Four particles with springs and a Gaussian core in one dimension: the lowest level of each permutation symmetry

Four particles of equal mass move in the one-dimensional continuum at zero total momentum, with H = Σpᵢ²/2m + Σv(rᵢⱼ) over 6 pairs and v(r) = r² + 8 exp(−(r/0.5)²). Units are ħ = m = 1. Functions of their positions are sorted by Young diagrams, from the symmetric [4] to the antisymmetric [1,1,1,1]. Bound the bottom E of the spectrum for each diagram. Which orderings follow?

Bounds are rounded outwards (lower ones down, upper ones up). Gaps come from the printed numbers.

Pairs. At zero total momentum H is the sum over pairs of ap² + v with a = 2/4 (Hall–Post), so an even pair is above that operator's lowest even level, and an odd pair above its lowest odd one. These are at least 2.709 and 2.811. On average, even pairs outnumber odd ones by the diagram's content, Σ(column − row).
Stars. H is also half the sum, over each choice of a central particle, of the others moving independently around it in ap² + v with a = 1/3 (Lévy-Leblond). They must fill its levels as if each column of the diagram were one kind of fermion. Let Fₙ be the sum of the lowest n, and F′ₙ the same for particles that must vanish at the centre, which see each odd level twice. A column of length n then contributes [(4 − n)Fₙ + nF′ₙ₋₁]/2. The lowest states are at or above 2.466, 2.504, 4.764 and 4.915.
diagram | content | even, odd pairs | pairs: E ≥ | star sum | stars: E ≥
[4] | 6 | 6, 0 | 16.25 | 6 F₁ | 14.79
[3,1] | 2 | 4, 2 | 16.45 | F₂ + F′₁ + 3 F₁ | 14.87
[2,2] | 0 | 3, 3 | 16.56 | 2 F₂ + 2 F′₁ | 14.94
[2,1,1] | −2 | 2, 4 | 16.66 | 0.5 F₃ + 1.5 F′₂ + 1.5 F₁ | 16.07
[1,1,1,1] | −6 | 0, 6 | 16.86 | 2 F′₃ | 19.84
Stars beat pairs for [1,1,1,1].

Upper bounds come from one determinant for each column, a product that has exactly that symmetry because the columns fill nested sets of oscillator orbitals, the lowest being exp(−r²/2s). With Q quanta, their internal kinetic energy is (Q + 1.5)/2s, and their potential energy is a sum of Talmi integrals Iₖ, the means of v in the densities r²ᵏ exp(−r²/2s). As v is convex in r², any tangent α + λr² lies below it, and that solvable problem bounds E from the same side (envelope theory). The gap to the best lower bound is relative to the trial state's kinetic energy.
diagram | Q | ⟨V⟩ | s | E ≤ | envelope: E ≥ | gap
[4] | 0 | 6I₀ | 1.21 | 22.57 | 7.54 | 1020%
[3,1] | 1 | 4I₀ + 2I₁ | 0.779 | 22.12 | 8.95 | 353%
[2,2] | 2 | (11/4)I₀ + (5/2)I₁ + (3/4)I₂ | 0.61 | 21.96 | 10.89 | 188%
[2,1,1] | 3 | (15/8)I₀ + (33/8)I₁ − (15/8)I₂ + (15/8)I₃ | 0.541 | 22.90 | 13.21 | 150%
[1,1,1,1] | 6 | (475/64)I₁ − (159/16)I₂ + (465/32)I₃ − (175/16)I₄ + (315/64)I₅ | 0.445 | 26.58 | 21.25 | 63%

What follows. The bounds order 0 of the 10 pairs of diagrams.